A ring of 19 squares around 1/10 of a flux quantum

· · · A · ·
· B C D E F
G H I ○ ○ J
K L M N O P
Q R S · · ·

A flux f = 1/10 threads the hole ○, and the lettered unit squares are field-free, with Neumann walls. Bound the lowest eigenvalue λ₁ of the continuum magnetic Laplacian.

Bounds, including those on the difference between two levels, are rounded outwards (lower ones down, upper ones up). Gaps and that difference come from the printed bounds.

For an upper bound, let ψ have constant modulus, and let its phase change only across the strips from the hole to the outside: E, J, N and O of length 1; AD of length 2; GHI of length 3. They add like resistors, to Σ1/length = 29/6, so λ₁ ≤ (π/5)²/(19×29/6) ≤ 0.00430.

From below, split ψ into its means on the squares and a remainder, which costs at least π². That gives 1/λ₁ ≤ 1/a + 1/π², where a is the lowest level of the squares' graph Laplacian, with the phase π/5 on MN. Less 0.00222, that matrix has these Gaussian pivots:

square | neighbours | diagonal | pivot
A | D | 0.99778 | 0.998
B | C H | 1.99778 | 1.998
C | B D I | 2.99778 | 2.497
D | A C E | 2.99778 | 1.595
E | D F | 1.99778 | 1.371
F | E J | 1.99778 | 1.268
G | H K | 1.99778 | 1.998
H | B G I L | 3.99778 | 2.853
I | C H M | 2.99778 | 1.844
J | F P | 1.99778 | 1.191
K | G L Q | 2.99778 | 2.381
L | H K M R | 3.99778 | 2.895
M | I L N S | 3.99778 | 2.844
N | M O | 1.99778 | 1.646
O | N P | 1.99778 | 1.390
P | J O | 1.99778 | 0.402
Q | K R | 1.99778 | 1.431
R | L Q S | 2.99778 | 1.413
S | M R | 1.99778 | 0.00012

All 19 are positive, so a > 0.00222 and λ₁ ≥ 0.00221. On Crouzeix–Raviart triangles of diameter h:

h | edges | Liu's bound | linear Ritz | gap/Ritz | time
1 | 128 | 0.00243 | 0.00308 | 21% | 20 ms
1/2 | 484 | 0.00259 | 0.00286 | 9.4% | 40 ms
1/4 | 1880 | 0.00266 | 0.00277 | 4.0% | 70 ms
1/8 | 7408 | 0.002697 | 0.002738 | 1.5% | 0.3 s

Given Liu's bound on a higher level, Lehmann–Goerisch with quartic elements encloses two.

f | graph bound | given | λ₁ | λ₂ | strips' bound
1/12 | 0.00153 | λ₃ ≥ 0.415 | 0.001891 to 0.001892 | 0.2062 to 0.2063 | π²/3306 ≤ 0.00299
1/10 | 0.00221 | λ₃ ≥ 0.417 | 0.002716 to 0.002717 | 0.2038 to 0.2039 | 6π²/13775 ≤ 0.00430
1/6 | 0.00608 | λ₃ ≥ 0.426 | 0.007427 to 0.007428 | 0.1912 to 0.1913 | 2π²/1653 ≤ 0.0120
1/4 | 0.0131 | λ₃ ≥ 0.44 | 0.01611 to 0.01612 | 0.1711 to 0.1712 | 3π²/1102 ≤ 0.0269
1/3 | 0.0219 | λ₃ ≥ 0.453 | 0.02682 to 0.02683 | 0.1503 to 0.1504 | 8π²/1653 ≤ 0.0478
5/12 | 0.0304 | λ₃ ≥ 0.461 | 0.03696 to 0.03697 | 0.1334 to 0.1335 | 25π²/3306 ≤ 0.0747
1/2 | 0.0341 | λ₃ ≥ 0.464 | 0.04154 to 0.04155 | 0.1265 to 0.1266 | 6π²/551 ≤ 0.108

At f = 1/2 they avoid crossing by 0.0849 to 0.0851, and the lower quartic state has these probabilities, in percent and uncertified:

  ·   ·   · 3.9   ·   ·
  · 7.1 5.9 3.8 1.6 0.4
8.4 7.6 6.6   ○   ○ 0.1
8.7 8.0 6.8 4.2 1.7 0.5
8.9 8.3 7.5   ·   ·   ·